3-state Potts model on the rock-salt lattice, with J₁, J₂ and J₂′

The infinite rock-salt lattice consists of the integer points (x, y, z), of type A where x + y + z is even and B where it is odd, with metric R² = x² + y² + z². Each site has one of 3 colours s, and H = Σ J δ(sᵢ, sⱼ), counting each pair once, with couplings labelled by symmetry class.

class | R² | example | pairs per site
1 | 1 | (0,0,0) to (1,0,0), A–B | 3
2 | 2 | (0,0,0) to (1,1,0), A–A | 3
2′ | 2 | (1,0,0) to (0,1,0), B–B | 3

Bound the ground-state energy per site, E₀, for (J₁, J₂, J₂′) = (−8, 2, 3), (5, 1, 2) and (10, 5, 1).

With spatial averages P = ⟨δ(sᵢ, sⱼ)⟩, the energy per site is E = 3J₁P₁ + 3J₂P₂ + 3J₂′P₂′. An inequality that holds in every state of a small cluster can be averaged over all the cluster's symmetry images. That makes it a linear constraint on these moments in any configuration, periodic or not. Below, a, b, c, … are the values on a cluster's sites, in order, and brackets give the classes of their pairs. Each step adds a constraint that the last optimum violates, and minimizes E again. The steps were picked from a wider search, with the final certificate known.

For (−8, 2, 3), E = −24P₁ + 6P₂ + 9P₂′. Term by term, E ≥ −24 at the moments (P₁, P₂, P₂′) = (1, 0, 0).
On the right triangle a (0,0,0), b (1,0,0), c (0,1,0) [ab, ac in class 1; bc in 2′], weights −1, 1, 1 give ⟨Σ N²⟩ = 3 − 4P₁ + 2P₂′ ≥ 1, or L₁ = 1 − 2P₁ + P₂′ ≥ 0. Here N is the total weight of the sites of one colour, and 3 integers with a given sum have the least Σ N² when as equal as possible. It was −1 at the last optimum; now linear programming gives E ≥ −15 at (1, 0, 1).
On the right triangle a (0,0,0), b (1,0,0), c (1,1,0) [ab, bc in 1; ac in 2], weights 1, −1, 1 give ⟨Σ N²⟩ = 3 − 4P₁ + 2P₂ ≥ 1, or L₂ = 1 − 2P₁ + P₂ ≥ 0. It was −1; now E ≥ −12 at (1/2, 0, 0).
On the tetrahedron a (0,0,0), b (1,0,0), c (0,1,0), d (0,0,1) [ab, ac, ad in 1; bc, bd, cd in 2′], weights −1, 1, 1, 1 give ⟨Σ N²⟩ = 4 − 6P₁ + 6P₂′ ≥ 1+1, or L₃ = 1 − 3P₁ + 3P₂′ ≥ 0. It was −1/2; now E ≥ −11 at (2/3, 1/3, 1/3).
The certificate is E + 11 = 3L₁ + 6L₂ + 2L₃, in which no term is negative. From above, a search of periodic cells suggests colour 1 where y ≡ 0 mod 2; otherwise colour 2 (4-site cell). Per cell 8 of 12, 4 of 12 and 4 of 12 pairs are alike, which matches the optimum, so E₀ = −11.
Relative to the ordering energy (a uniformly random configuration’s energy minus this one’s), −3 + 11 = 8, the gap went 163%, 50%, 13%, 0, and dropping one constraint reopens it to 13% (L₁), 50% (L₂) or 13% (L₃). For general couplings the multipliers are −3J₁ − 6J₂ − 3J₂′ on L₁, 3J₂ on L₂ and J₁ + 2J₂ + 2J₂′ on L₃. Varying J₂′ alone, the proof holds for 2 ≤ J₂′ ≤ 4. Below 2 the structure is beaten by colour 1 everywhere, with moments (1, 1, 1).

For (5, 1, 2), E = 15P₁ + 3P₂ + 6P₂′. With L₁ to L₃, E ≥ 0 at (0, 0, 0).
On the square a (0,0,0), b (1,0,0), c (0,1,0), d (1,1,0) [ab, ac, bd, cd in 1; ad in 2; bc in 2′], unit weights give ⟨Σ N²⟩ = 4 + 8P₁ + 2P₂ + 2P₂′ ≥ 4+1+1, or L₄ = −1 + 4P₁ + P₂ + P₂′ ≥ 0. It was −1; now E ≥ 3 at (0, 1, 0).
On the sites of L₃, unit weights give ⟨Σ N²⟩ = 4 + 6P₁ + 6P₂′ ≥ 4+1+1, or L₅ = −1 + 3P₁ + 3P₂′ ≥ 0. It was −1; now E ≥ 4 at (0, 2/3, 1/3).
The certificate is E − 4 = 3L₄ + L₅. Take colour 1 at (0,0,0), (1,1,1); colour 2 at (0,1,0), (1,1,0), (0,0,1); otherwise colour 3, with periods (2,0,0), (0,2,0), (0,0,2) (8-site cell). Per cell 4 of 24, 4 of 24 and 4 of 24 pairs are alike, and the moments are (1/6, 1/6, 1/6), so E₀ = 4.
Relative to the ordering energy, 8 − 4 = 4, the gap went 100%, 25%, 0, and dropping one constraint reopens it to 50% (L₄) or 25% (L₅). In this structure (1,0,1) and (0,1,0) and their periodic copies can each change at no cost, and no two share a term, so the residual entropy is at least (1/4) ln 3 per site.

For (10, 5, 1), E = 30P₁ + 15P₂ + 3P₂′. With L₁ to L₅, E ≥ 3 at (0, 0, 1).
On the tetrahedron a (0,0,0), b (1,0,0), c (1,1,0), d (1,0,1) [ab, bc, bd in 1; ac, ad, cd in 2], unit weights give ⟨Σ N²⟩ = 4 + 6P₁ + 6P₂ ≥ 4+1+1, or L₆ = −1 + 3P₁ + 3P₂ ≥ 0. It was −1; now E ≥ 7 at (0, 1/3, 2/3).
On the cube a (0,0,0), b (1,0,0), c (0,1,0), d (1,1,0), e (0,0,1), f (1,0,1), g (0,1,1), k (1,1,1), with [ab] for δ(a, b), add these lines, whose means follow the arrows:
  4([ab] + [ac] + [ae] + [bd] + [bf] + [cd] + [cg] + [dk] + [ef] + [eg] + [fk] + [gk]) → 48P₁
  3([ad] + [af] + [ag] + [df] + [dg] + [fg]) → 18P₂
  [bc] + [be] + [bk] + [ce] + [ck] + [ek] → 6P₂′
Over 3⁸ states the least sum is 12, so L₇ = −2 + 8P₁ + 3P₂ + P₂′ ≥ 0. It was −1/3; now E ≥ 8 at (0, 1/3, 1).
The certificate is E − 8 = 2L₆ + 3L₇. Take colour 1 at (0,0,0); colour 2 at (0,1,1); otherwise colour 3, with periods (1,0,1), (1,0,−1), (0,2,0) (4-site cell). Per cell 0 of 12, 4 of 12 and 12 of 12 pairs are alike, which matches the optimum, so E₀ = 8.
Relative to the ordering energy, 16 − 8 = 8, the gap went 63%, 13%, 0, and dropping one constraint reopens it to 16% (L₆) or 13% (L₇). The simpler choice of colour 2 on type A and colour 1 on type B has moments (0, 1, 1), so the certificate's nonzero terms are L₆ = 2 and L₇ = 2, and it lies 2·2 + 3·2 = 10 above the lower bound.

The searches whose results were kept took 0.08 s, with candidate clusters and inequalities already listed.